Bounds from closed walks for the Hubbard model on the stacked square-octagon lattice at n = 1

Spin-½ electrons move on an infinite three-dimensional lattice with sites A, B, C and D in each cell. Each cell's bonds, with the far end's cell offset in brackets, are of three types:
  α (in squares): A–B, A–D, B–C, C–D, with t = 1
  β (between squares): A–C(1,0,0), B–D(0,1,0), with t = 0.5
  γ (between layers): A–A(0,0,1), B–B(0,0,1), C–C(0,0,1), D–D(0,0,1), with t = 1
Each site has five bonds.

  H = −Σ_bonds t T_ij + Σ_sites U d_i,

with T_ij = Σ_σ (c†_iσ c_jσ + h.c.), n_i = n_i↑ + n_i↓ and d_i = n_i↑ n_i↓. Here U = 4. There is n = 1 electron per site, and e is the ground-state energy per site. What do closed walks prove about e and ⟨d⟩?

Bounds are rounded outwards (lower ones down, upper ones up). Gaps come from the printed bounds, as does the percentage after “at least”, which is rounded down.

The Langer–Mattis bound. The lattice is bipartite, so averaging over particle–hole conjugation makes every ⟨n_iσ⟩ = ½. Then b_iσ = (2n_i,−σ − 1)c_iσ has {b, b†} = 1 and ⟨{c, b†}⟩ = 0, so c and b obey Pauli's principle as two orbitals would. Since d = (c†b + b†c)/4 + n_σ/2, H is quadratic in them apart from U/4 per site, and a level ε of the hopping matrix gives the block [[ε, 0.5], [0.5, 0]] for each spin. Filling the negative levels gives
  e ≥ 1 − avg √(ε² + 1),
where avg is the mean over that matrix's spectrum. The Fermi sea in a staggered magnetic field ±Δ has ⟨d_i⟩ = ¼ − m_i², m_i being its staggered shift of ⟨n_i↑⟩. With |U|m² ≥ 2Δm − Δ²/|U|,
  e ≤ 1 + Δ²/4 − avg √(ε² + Δ²).

At wave vector k the levels solve ε⁴ + (8 cos k₃)ε³ + (7.5 + 12 cos 2k₃)ε² + (2 cos k₁ + 2 cos k₂ + 6 cos k₃ + 8 cos 3k₃)ε − 2.9375 − 0.5 cos(k₁ + k₂) + 2 cos(k₁ + k₃) + 2 cos(k₁ − k₃) − 0.5 cos(k₁ − k₂) + 2 cos(k₂ + k₃) + 2 cos(k₂ − k₃) − cos 2k₃ + 2 cos 4k₃ = 0. Let w count the walks of j steps to each site, weighted by the product of their t. Then Σw², averaged over the start, is M_2j = avg ε^2j.
  From A (and likewise B, C and D), by j:
    1: 1 on A(0,0,−1), B, D, A(0,0,1); 0.5 on C(1,0,0). Σw² = 4.25.
    2: 4.25 on A; 2 on B(0,0,−1), D(0,0,−1), C, B(0,0,1), D(0,0,1); 1 on A(0,0,−2), A(0,0,2), C(1,0,−1), C(1,0,1); 0.5 on B(0,−1,0), D(0,1,0), B(1,0,0), D(1,0,0). Σw² = 43.0625.
    3: 10.5 on B, D; 9.75 on A(0,0,−1), A(0,0,1); 6 on C(0,0,−1), C(0,0,1); 5.125 on C(1,0,0); 3 on 4 sites; 1.5 on 10 sites; 1 on 4 sites; 0.5 on 4 sites; 0.25 on B(1,−1,0), D(1,1,0). Σw² ≈ 572.52.
    4: 43.0625 on A; 33.5 on C; 30 on 4 sites; 17.5 on A(0,0,−2), A(0,0,2); 14.5 on C(1,0,−1), C(1,0,1); 12 on C(0,0,−2), C(0,0,2); 9.25 on 4 sites; 4 on 8 sites; 3 on 8 sites; 2 on 10 sites; 1 on 10 sites; 0.5 on 3 sites; 0.25 on 4 sites. Σw² ≈ 8490.9.
Carried on to j = 6, this gives M_2 = 4.25, M_4 = 43.0625, M_6 ≈ 572.52, M_8 ≈ 8490.9, M_10 ≈ 132970 and M_12 ≈ 2153100. Numbers marked ≈ are rounded from exact fractions, which the later steps use.

In x = ε², the square root has negative even derivatives and positive odd ones. So Gauss's quadrature overestimates its mean, and Radau's, with an extra node at x = 0, underestimates it.
  One Gauss node, at M_2: e ≥ 1 − √(4.25 + 1) ≥ −1.2913.
  One Radau node, at M_4/M_2 = 689/68 with weight M_2²/M_4 = 289/689, and Δ = 1.5: 1 + 0.5625 − (400/689) × 1.5 − (289/689)√(689/68 + 2.25) gives e ≤ −0.7843.
More nodes are zeros of the orthogonal polynomials P_(j+1) = εP_j − a_j P_(j−1), with a_j = 4.25, 100/17, 9261/1700, 965753/231525, ≈4.7760, ≈5.8006. An equation with ≈ has rounded coefficients, and the nodes solve the exact one. Each sum is of weight × square root, and its bound is certified from unrounded values.
  Gauss, to M_6: 400x² − 6232x + 9261 = 0 at 1.66370 and 13.91630; 0.78892 × 1.63208 + 0.21108 × 3.86216 ≈ 2.10281, so e ≥ −1.1029.
  Radau, to M_8, Δ = 1.38: x² − 19.751x + 65.417 ≈ 0 at 4.20899 and 15.54228; 0.37508 × 1.38000 + 0.48200 × 2.47253 + 0.14292 × 4.17692 ≈ 2.30634, so e ≤ −0.8302.
  Gauss, to M_10: x³ − 24.527x² + 139.83x − 110.58 ≈ 0 at 0.93980, 7.16424 and 16.42324; 0.62750 × 1.39277 + 0.26541 × 2.85731 + 0.10709 × 4.17412 ≈ 2.07933, so e ≥ −1.0794.
  Radau, to M_12, Δ = 1.35: x³ − 30.328x² + 254.4x − 490.04 ≈ 0 at 2.74098, 10.40561 and 17.18132; 0.29044 × 1.35000 + 0.47591 × 2.13623 + 0.15774 × 3.49687 + 0.07591 × 4.35934 ≈ 2.29126, so e ≤ −0.8356.
Walks of 16 steps give −1.0734 ≤ e ≤ −0.8367, and of 24 steps give −1.0714 ≤ e ≤ −0.8369, and of 32 steps give −1.0713 ≤ e ≤ −0.8370, in 0.1 s. By Radau's rule the lower formula is at most −1.0711.

Anderson's bound instead spreads one cell of H − μN over equivalent terms of an operator h on the sites A000 A001 B001 D001 A002 C101, numbered from 1, and takes its lowest level over all particle numbers. Sites are named by position, so B100 is site B of cell (1,0,0). The best weights, at μ = 2, round to
  h = −4(T_23 + T_24)/2 − T_26 − 4(T_12 + T_25)/2 + 16 d_2 − 8 n_2.
With 0, 1, 2, … electrons the lowest levels are about 0.00, −9.74, −13.165, −13.165, −13.165, −13.165, −13.165, −13.165, −13.165, −13.165, −13.165, −9.74, 0.00. The proved minimum gives e ≥ [−13.1652 + 2 × 4]/4 = −1.2913.
Below, U varies, and the best bounds' gap is relative to |upper bound|.
U | Langer–Mattis | cluster | upper bound | gap
1 | −1.4853 | −1.8267 | −1.4321 | 3.7%
2 | −1.3182 | −1.6214 | −1.1990 | 9.9%
4 | −1.0713 | −1.2913 | −0.8370 | 28%
8 | −0.7648 | −0.8671 | −0.4905 | 56%
16 | −0.4699 | −0.4443 | −0.2597 | 71%
The cluster is better at U = 16. At large U the two formulas tend to −8.5/|U| and −4.25/|U|.

At U = 4, a matrix-product state of bond dimension 120 on independent rods improves the upper bound to −0.8544, so at least 7% of the gap between the two 32-step bounds lies on the upper side. Thus −1.0713 ≤ e ≤ −0.8544. The lower bound comes from walks of 32 steps, by a separate certificate that is not shown. Since e is concave in U with slope ⟨d⟩, the chord to U = 16 gives ⟨d⟩ ≥ (−0.4443 + 0.8544)/12 ≥ 0.034, and that to U = 1 gives ⟨d⟩ ≤ (−0.8544 + 1.4853)/3 ≤ 0.211. Uncertified, the lower formula's slope is 0.103, and the best trial state has 0.126.